Lowest energy at 6 flux quanta per cell in a rectangular lattice with plane group p2mg

A spinless charge in the infinite plane has H = (−i∇ − A)² + V, with

V = −0.2 C₁ + 0.1 C₂
C₁ = sin x sin y
C₂ = cos 2x cos y

The coordinates are the phases bᵢ·r of the cell's reciprocal basis, so ∇² = ∂x² + 1.5∂y², with energies in units of ħ²b₁²/2m. Reciprocal vectors G = (h, j) have integer entries, and |G|² = h² + 1.5j². Lengths are in units of 1/b₁. The field B = curl A is uniform, and B times the cell's area is 2π × 6. Bound the bottom E₀ of the spectrum.

Bounds are rounded outwards (lower ones down, upper ones up) unless marked ≈, and the factors exp(−X/2) and √(1 − exp(−X)) below are rounded up. Percentages come from the printed numbers.

The cell's area is 4π²/√1.5, so B ≈ 1.169545202, and without V the Landau levels are (2n + 1)B. Term by term V ≥ −(0.2×1 + 0.1×1) = −0.3, and subdividing the cell proves V ≥ v = −0.224. Hence E₀ ≥ B + v ≥ 0.9455. By the diamagnetic inequality, E₀ is also at least its value with no field, which plane waves put above −0.0045. To mix the two, let K = (−i∇ − A)² ≥ B and write H = 0.9K + (0.1K + V). The bracket is at least the bottom of −0.1∇² + V, which plane waves put above −0.0416. So E₀ ≥ 0.9B − 0.0416 ≥ 1.0109, better than either.

Let P project on the lowest Landau level. It turns a wave exp(iG·r) into exp(−X/2) times a unitary, with X = |G|²/2B. These are the waves of V and V²:

wave | G² | sum of coefficients' sizes ≤ | X | exp(−X/2) ≤
C₁ | 2.5 | 1 | 1.0688 | 0.587
C₂ | 5.5 | 1 | 2.35 | 0.309
C₃ = cos 2x | 4 | 1 | 1.71 | 0.426
C₄ = cos 2y | 6 | 1 | 2.565 | 0.278
C₅ = sin x sin 2y | 7 | 1 | 2.993 | 0.224
C₆ = cos 2x cos 2y | 10 | 1 | 4.28 | 0.118
C₇ = sin 3x sin 2y | 15 | 1 | 6.41 | 0.041
C₈ = cos 4x | 16 | 1 | 6.84 | 0.033
C₉ = cos 4x cos 2y | 22 | 1 | 9.41 | 0.010

So ‖PVP‖ ≤ 0.2×0.587 + 0.1×0.309 = 0.1483. Each wave leaks out of the level with amplitude √(1 − exp(−X)), so the squared coupling to higher levels is at most (0.2×0.811 + 0.1×0.952)² ≤ 0.0663. It's also at most ‖PV²P‖, and
V² = 0.0125 − 0.01 C₃ − 0.0075 C₄ + 0.01 C₅ + 0.01 C₆ − 0.01 C₇ + 0.0025 C₈ + 0.0025 C₉
makes that at most 0.0125 + 0.01×0.426 + 0.0075×0.278 + 0.01×0.224 + 0.01×0.118 + 0.01×0.041 + 0.0025×0.033 + 0.0025×0.01 ≤ 0.0228. The two blocks of H are at least B − 0.1483 ≥ 1.02124 and 3B + v ≥ 3.28463. The 2×2 matrix with that diagonal and squared coupling 0.0228 gives E₀ ≥ 1.0112, the best so far. From above, the level's Gaussian state damps each wave by exp(−X). Centred at (1/2, 1/2)π, where C₁ ≈ 1.00 and C₂ ≈ 0, it gives E₀ ≤ 1.1009.

The unitaries for (1, 0) and (0, 1) commute up to exp(±2πi × 1/6), so they reduce to 6×6 clock and shift matrices, times phases exp(iθ₁) and exp(iθ₂). Now let P keep N levels. At each θ, Ritz's method gives an upper bound. Any E < (2N + 1)B + v is a lower one if no eigenvalue falls below it on subtracting [PV²P − (PVP)²]/[(2N + 1)B + v − E] (Schur). The best state's energy is stationary in θ, so a grid of half-spacing δ misses it by at most ½Σ|V(G)|(|h| + |j|)²δ² ≈ 0.850δ², an allowance that the lower bounds include.

N | (2N + 1)B + v | E₀ ≥ | E₀ ≤ | width/(B − E₀) | allowance for θ | time
1 | 3.28 | 1.0832 | 1.0868 | 4.2% | 8.0×10⁻⁵ | 0.2 s
2 | 5.62 | 1.0846 | 1.0858 | 1.4% | 8.9×10⁻⁶ | 0.4 s
4 | 10.30 | 1.08478 | 1.08491 | 0.15% | 8.9×10⁻⁶ | 0.7 s
8 | 19.66 | 1.0847919 | 1.0848015 | 0.011% | 8.9×10⁻⁶ | 1.7 s

So 1.0847919 ≤ E₀ ≤ 1.0848015, and the lattice lowers the energy by between 0.0847437 and 0.0847534. The lowest level's upper bound alone finds 98% of the proved 0.0847437. At other fields:

flux quanta | B | E₀ | B − E₀
0 | 0 | [−0.0045, −0.0044] | [0.0044, 0.0045]
3 | 0.58477 | [0.5340, 0.5344] | [0.0503, 0.0508]
6 | 1.169545202 | [1.0847919, 1.0848015] | [0.0847437, 0.0847534]
12 | 2.33909 | [2.2136, 2.2139] | [0.1251, 0.1255]